Positive operators on three qubits: is AB + BA ≥ 0?

X, Y, Z are Pauli matrices, and a string is a product of them. Show that A and B are nonnegative, and decide whether AB + BA ≥ 0, as it would be for numbers.
  (a) A = 5 + X₃ − 3X₂X₃ + 2Z₂X₃; B = 6 − 4X₂ − Z₁X₃ − Y₂Y₃
  (b) A = 7 + X₃ − 4X₂X₃ − 4Z₂X₃; B = 4 − 2X₂ + Z₁X₃ + Y₂Y₃
  (c) A = 5 + X₃ − 2X₂X₃ + 3Z₂X₃; B = 8 − 4X₂ − 2Z₁X₃ − 4Y₂Y₃
  (d) A = 5 − 3X₃ + X₂X₃ + Z₂X₃; B = 7 − 2X₂ − 2Z₁X₃ − 4Y₂Y₃

Bounds are rounded outwards (lower ones down, upper ones up).

(a) A sum Σ aP of mutually anticommuting strings squares to Σ a², so it is at least −√(Σ a²). Splitting the terms into such groups,
  −3X₂X₃ + 2Z₂X₃ ≥ −√(9 + 4) = −√13
  X₃ ≥ −1
and A ≥ 4 − √13 ≥ 0.39. Likewise
  −4X₂ − Y₂Y₃ ≥ −√(16 + 1) = −√17
  −Z₁X₃ ≥ −1
and B ≥ 5 − √17 ≥ 0.87. If A and B commuted, that would settle it. But AB − BA = −2iY₂Z₃ − 16iY₂X₃.

Anticommuting pairs drop out of the symmetric product: AB + BA = 60 − 44X₂X₃ − 2Z₁ + 36X₃ + 6Z₁X₂ − 6Z₂Z₃ − 4Z₁Z₂ − 4X₂Z₃ + 24Z₂X₃ − 40X₂ − 10Z₁X₃ − 10Y₂Y₃. The question is whether M = AB + BA = 60 + 2H is nonnegative, where H = −22X₂X₃ − Z₁ + 18X₃ + 3Z₁X₂ − 3Z₂Z₃ − 2Z₁Z₂ − 2X₂Z₃ + 12Z₂X₃ − 20X₂ − 5Z₁X₃ − 5Y₂Y₃.

Take the state (unnormalized, with Z = 1 on ↑):
  6|↓↑↑⟩ − 6|↓↑↓⟩ − |↓↓↓⟩ on sites 1, 2 and 3, with ⟨Z₁⟩ = −1, ⟨X₂⟩ = ⟨Y₂Y₃⟩ = 12/73, ⟨X₃⟩ = ⟨Z₂X₃⟩ = −72/73, ⟨Z₁X₂⟩ = ⟨X₂X₃⟩ = ⟨X₂Z₃⟩ = −12/73, ⟨Z₁Z₂⟩ = −71/73, ⟨Z₁X₃⟩ = 72/73, ⟨Z₂Z₃⟩ = 1/73
This gives ⟨H⟩ = −22·(−12/73) + 1 + 18·(−72/73) + 3·(−12/73) − 3·(1/73) − 2·(−71/73) − 2·(−12/73) + 12·(−72/73) − 20·(12/73) − 5·(72/73) − 5·(12/73) = −2356/73 ≤ −32.2739. Then ⟨M⟩ = 60 + 2·(−2356/73) = −332/73 ≤ −4.5479, so the inequality is false. M's least eigenvalue (uncertified) is about −4.572.

(b) Grouping the terms,
  −4X₂X₃ − 4Z₂X₃ ≥ −√(16 + 16) = −4√2
  X₃ ≥ −1
and A ≥ 6 − 4√2 ≥ 0.34. Likewise
  −2X₂ + Y₂Y₃ ≥ −√(4 + 1) = −√5
  Z₁X₃ ≥ −1
and B ≥ 3 − √5 ≥ 0.76. But AB − BA = 2iY₂Z₃ + 16iY₂X₃.

Now AB + BA = 56 − 36X₂X₃ + 2Z₁ + 24X₃ − 8Z₁X₂ + 8Z₂Z₃ − 8Z₁Z₂ − 8X₂Z₃ − 32Z₂X₃ − 28X₂ + 14Z₁X₃ + 14Y₂Y₃. The question is whether M = AB + BA = 56 + 2H is nonnegative, where H = −18X₂X₃ + Z₁ + 12X₃ − 4Z₁X₂ + 4Z₂Z₃ − 4Z₁Z₂ − 4X₂Z₃ − 16Z₂X₃ − 14X₂ + 7Z₁X₃ + 7Y₂Y₃.

Take the state:
  |↑↓↑⟩ − |↑↓↓⟩ on sites 1, 2 and 3, with ⟨Z₁⟩ = ⟨Z₂X₃⟩ = 1, ⟨X₂⟩ = ⟨Z₁X₂⟩ = ⟨X₂X₃⟩ = ⟨X₂Z₃⟩ = ⟨Y₂Y₃⟩ = ⟨Z₂Z₃⟩ = 0, ⟨X₃⟩ = ⟨Z₁Z₂⟩ = ⟨Z₁X₃⟩ = −1
This gives ⟨H⟩ = 1 + 12·(−1) − 4·(−1) − 16 + 7·(−1) = −30. Then ⟨M⟩ = 56 + 2·(−30) = −4, so the inequality is false. M's least eigenvalue is about −4.630.

(c) Grouping the terms,
  −2X₂X₃ + 3Z₂X₃ ≥ −√(4 + 9) = −√13
  X₃ ≥ −1
and A ≥ 4 − √13 ≥ 0.39. Likewise
  −4X₂ − 4Y₂Y₃ ≥ −√(16 + 16) = −4√2
  −2Z₁X₃ ≥ −2
and B ≥ 6 − 4√2 ≥ 0.34. But AB − BA = −8iY₂Z₃ − 24iY₂X₃.

Now AB + BA = 80 − 40X₂X₃ − 4Z₁ + 32X₃ + 8Z₁X₂ − 16Z₂Z₃ − 12Z₁Z₂ − 24X₂Z₃ + 48Z₂X₃ − 40X₂ − 20Z₁X₃ − 40Y₂Y₃. The question is whether M = AB + BA = 80 + 4H is nonnegative, where H = −10X₂X₃ − Z₁ + 8X₃ + 2Z₁X₂ − 4Z₂Z₃ − 3Z₁Z₂ − 6X₂Z₃ + 12Z₂X₃ − 10X₂ − 5Z₁X₃ − 10Y₂Y₃.

Take the state:
  7|↓↑↑⟩ − 6|↓↑↓⟩ − 2|↓↓↓⟩ on sites 1, 2 and 3, with ⟨Z₁⟩ = −1, ⟨X₂⟩ = 24/89, ⟨X₃⟩ = ⟨Z₂X₃⟩ = −84/89, ⟨Z₁X₂⟩ = ⟨X₂Z₃⟩ = −24/89, ⟨Z₁Z₂⟩ = −81/89, ⟨Z₁X₃⟩ = 84/89, ⟨X₂X₃⟩ = −28/89, ⟨Y₂Y₃⟩ = 28/89, ⟨Z₂Z₃⟩ = 17/89
This gives ⟨H⟩ = −10·(−28/89) + 1 + 8·(−84/89) + 2·(−24/89) − 4·(17/89) − 3·(−81/89) − 6·(−24/89) + 12·(−84/89) − 10·(24/89) − 5·(84/89) − 10·(28/89) = −1980/89 ≤ −22.2471. Then ⟨M⟩ = 80 + 4·(−1980/89) = −800/89 ≤ −8.9887, so the inequality is false. M's least eigenvalue is about −9.146.

(d) Grouping the terms,
  X₂X₃ + Z₂X₃ ≥ −√(1 + 1) = −√2
  −3X₃ ≥ −3
and A ≥ 2 − √2 ≥ 0.58. Likewise
  −2Z₁X₃ − 4Y₂Y₃ ≥ −√(4 + 16) = −2√5
  −2X₂ ≥ −2
and B ≥ 5 − 2√5 ≥ 0.52. But AB − BA = 24iY₂Z₃ − 4iY₂X₃.

Now AB + BA = 70 + 26X₂X₃ + 12Z₁ − 46X₃ − 4Z₁X₂ + 8Z₂Z₃ − 4Z₁Z₂ − 8X₂Z₃ + 14Z₂X₃ − 20X₂ − 20Z₁X₃ − 40Y₂Y₃. The question is whether M = AB + BA = 70 + 2H is nonnegative, where H = 13X₂X₃ + 6Z₁ − 23X₃ − 2Z₁X₂ + 4Z₂Z₃ − 2Z₁Z₂ − 4X₂Z₃ + 7Z₂X₃ − 10X₂ − 10Z₁X₃ − 20Y₂Y₃.

Take the state:
  4|↓↑↑⟩ − |↓↑↓⟩ − 3|↓↓↑⟩ − 6|↓↓↓⟩ on sites 1, 2 and 3, with ⟨Z₁⟩ = −1, ⟨X₂⟩ = −6/31, ⟨X₃⟩ = ⟨Z₁Z₂⟩ = 14/31, ⟨Z₁X₂⟩ = 6/31, ⟨Z₁X₃⟩ = −14/31, ⟨X₂X₃⟩ = −21/31, ⟨X₂Z₃⟩ = −18/31, ⟨Y₂Y₃⟩ = 27/31, ⟨Z₂X₃⟩ = −22/31, ⟨Z₂Z₃⟩ = 21/31
This gives ⟨H⟩ = 13·(−21/31) + 6·(−1) − 23·(14/31) − 2·(6/31) + 4·(21/31) − 2·(14/31) − 4·(−18/31) + 7·(−22/31) − 10·(−6/31) − 10·(−14/31) − 20·(27/31) = −1159/31 ≤ −37.3870. Then ⟨M⟩ = 70 + 2·(−1159/31) = −148/31 ≤ −4.7741, so the inequality is false. M's least eigenvalue is about −4.917.